Ground state of 5 logarithmic charges on the interval (0, 1) beside 2 fixed charges

5 classical unit charges move on the interval (0, 1), with the pair energy −ln|x − x′|. Each also has the energy U(x) = −(1/2) ln|x| − 5 ln|x − 1|, from a charge 1/2 fixed at 0 and a charge 5 fixed at 1. Find the lowest energy E₀, and how close small clusters come to it from below.

Bounds are rounded outwards (lower ones down, upper ones up). Gaps come from the printed bounds.

With the order fixed, every term is convex, so the energy lies above its tangent plane and a stationary point is that sector's minimum. Following Stieltjes, let y = Π(x − x_i). The force on x_i from the other mobile charges is y″/(2y′), and must equal U′ = −(1/2)/x − 5/(x − 1). So (x² − x)y″ + (11x − 1)y′ vanishes at all 5 zeros of y, and is a multiple of y. The leading power fixes the factor as 75.

The operator acts as x ↦ 11x − 1, x² ↦ 24x² − 4x, x³ ↦ 39x³ − 9x², x⁴ ↦ 56x⁴ − 16x³, x⁵ ↦ 75x⁵ − 25x⁴. Matching powers from the top, each coefficient is the one before times −25/19, −4/9, −3/17, −1/16, −1/75, so y is proportional to the shifted Jacobi polynomial 11628x⁵ − 15300x⁴ + 6800x³ − 1200x² + 75x − 1, with zeros at 0.018, 0.093, 0.221, 0.391, 0.592.

The energy needs only symmetric functions. The discriminant Π(x_i − x_j)² is 2⁻²·3⁻¹¹·5⁵·7⁴·11·13³·17⁻⁶·19⁻⁸, while |y(0)| = 2⁻²·3⁻²·17⁻¹·19⁻¹ and |y(1)| = 2⁻¹·3⁻²·7·11·13·17⁻¹·19⁻¹. So
E₀ = 7 ln 2 + 16.5 ln 3 − 2.5 ln 5 − 7 ln 7 − 5.5 ln 11 − 6.5 ln 13 + 8.5 ln 17 + 9.5 ln 19,
which lies between 27.528056 and 27.528057.

Cluster bounds, for comparison. Averaging over all subsets of m charges, E is 20/(m(m − 1)) times the mean energy of a subset in the weaker field tU, with t = (m − 1)/4. The same equation gives a subset's minimum. The last column is the gap per pair, relative to the unit coupling.
m | t | polynomial | best positions | minimum | factor | lower bound | gap
2 | 1/4 | 57x² − 30x + 1 | 0.036, 0.491 | 2.18186 | 10 | 21.818 | 57%
3 | 1/2 | 323x³ − 255x² + 45x − 1 | 0.026, 0.22, 0.544 | 7.51800 | 10/3 | 25.060 | 25%
4 | 3/4 | 21147x⁴ − 22260x³ + 6930x² − 660x + 11 | 0.021, 0.133, 0.326, 0.573 | 15.95509 | 5/3 | 26.591 | 9.4%